Casimir bounds for spins 1/2 and 5/2 on a tetrakis hexahedron

Sites 1, 3, 5, 8, 11, 13 have spin s = 5/2; sites 2, 4, 6, 7, 9, 10, 12, 14 have spin s = 1/2. H = Σ J Sᵢ·Sⱼ over 36 bonds:
J = 2 on the path 1–2–…–6, the path 10–11–…–14, 1–4, 1–6, 1–7, 2–13, 3–10, 3–12, 5–9, 5–10, 6–8, 7–8, 7–13, 8–9, 8–14, 9–11, 11–14
J = 1 on 2–4, 2–7, 2–12, 4–6, 4–10, 6–7, 6–9, 7–14, 9–10, 9–14, 10–12, 12–14
Bound E₀, the lowest of its 1.2×10⁷ energies, by splitting H into solvable pieces.

Bounds, including those in the coupled state's steps, are rounded outwards (lower ones down, upper ones up). Gaps, the slack and its shares come from the printed numbers.

If H is a sum of pieces, E₀ is at least the sum of their lowest eigenvalues. S(A) sums the spins on the sites A, so S(A)² = Σ s(s+1) + 2Σ Sᵢ·Sⱼ. Two such spins of sizes a and b, coupled to c (written a ⊗ b → c), have S(A)·S(B) = [c(c+1) − a(a+1) − b(b+1)]/2. Images are under the 48 symmetries generated by (3 13)(4 7)(5 8)(10 14), (2 4 6 7)(3 5 8 13)(9 14 12 10) and (1 3)(6 10)(7 12)(8 11).

Minimizing each bond, E₀ ≥ −24×2×(1/2)×(5/2 + 1) − 12×(1/2)×(1/2 + 1) = −93. That would need S₂·S(1,3,4,7,12,13) = −3×1.75 − 3×0.75 = −7.5, below its minimum −5.

A star is a site with some of its neighbours. A linear program shares the couplings among stars:
  0.5 S₂·S(1,3,4,13) ≥ −0.5×(1/2)×(8 + 1) = −2.25 [24 images]
  0.5 S₂·S(1,3,13) ≥ −0.5×(1/2)×(15/2 + 1) = −2.125 [8 images]
Pairs in several pieces get their full J: 4×0.5 = 2 on 1–2; 2×0.5 = 1 on 2–4 (and pairs equivalent by symmetry). So E₀ ≥ −24×2.25 − 8×2.125 = −71. Triangles such as S(1,2,4)² gain nothing. Bicliques such as S(2,6)·S(1,4,7) gain nothing.

S(A)², S(B)² and S(A)·S(B) commute, so mixed pieces are solvable too, bonded or not:
  −0.03 S(1,11)·S(2,3,12,13) + 0.015 S(2,3,12,13)² is least at 5 ⊗ 5 → 10: −0.03×25 + 0.015×30 = −0.3 [12 images]
  0.48 S₂·S(1,3,4,13) + 0.015 S(1,3,4,13)² is least at 1/2 ⊗ 8 → 15/2: 0.48×(−4.5) + 0.015×72 = −1.08 [24 images]
  0.47 S₂·S(1,3,13) − 0.02 S(1,3,13)² is least at 1/2 ⊗ 15/2 → 7: 0.47×(−4.25) − 0.02×63.75 = −3.2725 [8 images]
  −0.01 S₁·S₃ ≥ −0.01×(5/2)×(5/2) = −0.0625 [12 images]
  0.01 S₂·S₄ ≥ −0.01×(1/2)×(1/2 + 1) = −0.0075 [12 images]
Pairs in several pieces get their full J: 3×0.48 + 0.47 + 4×0.03 − 0.03 = 2 on 1–2; 7×0.03 − 0.01 − 4×0.03 − 2×0.04 = 0 on 1–3; 0.03 − 0.03 = 0 on 1–9; 2×0.48 + 0.03 + 0.01 = 1 on 2–4 (and pairs equivalent by symmetry). Subtract the squares' s(s+1) terms, 0.96×8.75 + 0.72×0.75 = 8.94. So E₀ ≥ −12×0.3 − 24×1.08 − 8×3.2725 − 12×0.0625 − 12×0.0075 − 8.94 = −65.48.

Any state's mean energy bounds E₀ from above. A collinear state with 2, 4, 6, 7, 9, 10, 12, 14 down frustrates 2–4, 2–7, 2–12, 4–6, 4–10, 6–7, 6–9, 7–14, 9–10, 9–14, 10–12, 12–14 and gives −24×2.5 + 12×0.25 = −57. In a coupled state Sᵢ acts as gᵢS(A) (projection theorem), with g = 1 at first. Joining A to B adds the energy K times the product S(A)·S(B), where K = Σ J gᵢgⱼ over the bonds between them:
  Align S(2,7,12,14) to 2: g = 1/4, inner bonds 4×1×0.25 = 1.
  Align S(4,10) to 1: g = 1/2, inner bonds 1×0.25 = 0.25.
  Align S(5,8,11) to 15/2: g = 1/3.
  S(5,8,11) with S₉, 15/2 ⊗ 1/2 → 7: product (56 − 63.75 − 0.75)/2 = −4.25, K = 3×2×(1/3) = 2, energy −8.5; g scales by (63.75 − 4.25)/56 = 17/16 and −1/16.
  S₁ with S(5,8,9,11), 5/2 ⊗ 7 → 19/2: product (99.75 − 8.75 − 56)/2 = 17.5, K = 0, energy 0; g scales by (8.75 + 17.5)/99.75 = 5/19 and 14/19.
  S(1,5,8,9,11) with S₆, 19/2 ⊗ 1/2 → 9: product (90 − 99.75 − 0.75)/2 = −5.25, K = 2×(5/19) + 2×2×(119/456) + 1×(−7/152) = 695/456, energy −4865/608; g scales by (99.75 − 5.25)/90 = 21/20 and −1/20.
  S(1,5,6,8,9,11) with S₃, 9 ⊗ 5/2 → 23/2: product (143.75 − 90 − 8.75)/2 = 22.5, K = 0, energy 0; g scales by (90 + 22.5)/143.75 = 18/23 and 5/23.
  S(1,3,5,6,8,9,11) with S(4,10), 23/2 ⊗ 1 → 21/2: product (120.75 − 143.75 − 2)/2 = −12.5, K = 2×(189/874)×(1/2) + 2×2×(5/23)×(1/2) + 3×2×(7497/34960)×(1/2) + 1×(−9/230)×(1/2) + 1×(−1323/34960)×(1/2) > 1.255878, energy < −15.6984; g scales by (143.75 − 12.5)/120.75 = 25/23 and −2/23.
  S(1,3,4,5,6,8,9,10,11) with S₁₃, 21/2 ⊗ 5/2 → 13: product (182 − 120.75 − 8.75)/2 = 26.25, K = 0, energy 0; g scales by (120.75 + 26.25)/182 = 21/26 and 5/26.
  S(1,3,4,5,6,8,9,10,11,13) with S(2,7,12,14), 13 ⊗ 2 → 11: product (132 − 182 − 6)/2 = −28, K > 1.107399, energy < −31.0071.
So E₀ ≤ 1 + 0.25 − 8.5 − 4865/608 − 15.6984 − 31.0071 < −61.957, with S = 11.

method | certified E₀ | relative gap to −64.607
36 bonds | ≥ −93.000 | 44%
+ 522 stars | ≥ −71.000 | 9.9%
+ 24 triangles | ≥ −71.000 | 9.9%
+ 54 bicliques | ≥ −71.000 | 9.9%
68 pieces as above | ≥ −65.480 | 1.4%
best mixed pieces found on pairs, ≤ 6 connected sites, stars or bicliques (0.1 s) | ≥ −65.331 | 1.1%
SDP, ⟨O†O⟩ ≥ 0 for O linear in the spins (7 moments, <0.1 s) | ≥ −113.964 | 76%
SDP, O quadratic (120 moments, 0.2 s) | ≥ −64.668 | 0.094%
collinear | ≤ −57.000 | 12%
coupled | ≤ −61.957 | 4.1%
matrix-product state (80 multiplets kept, S = 11, 3 s) | ≤ −64.607 | 0

Uncertified ⟨Sᵢ·Sⱼ⟩, averaged over images, in the matrix-product state (coupled state in brackets): −1.40 (−1.35) on 1–2, 0.23 (0.24) on 2–4. The last split's slack, −64.607 + 65.48 = 0.873, divides among its pieces by how far their means in that state (from unrounded correlations) exceed their minima:
piece | mean | minimum | share with images
−0.03 S(1,11)·S(2,3,12,13) + 0.015 S(2,3,12,13)² | −0.2733 | −0.3 | 37%
0.47 S₂·S(1,3,13) − 0.02 S(1,3,13)² | −3.2343 | −3.2725 | 35%
0.01 S₂·S₄ | 0.0023 | −0.0075 | 13%
0.48 S₂·S(1,3,4,13) + 0.015 S(1,3,4,13)² | −1.0755 | −1.08 | 12%
−0.01 S₁·S₃ | −0.0608 | −0.0625 | 2%
Rounding makes the shares total 99%.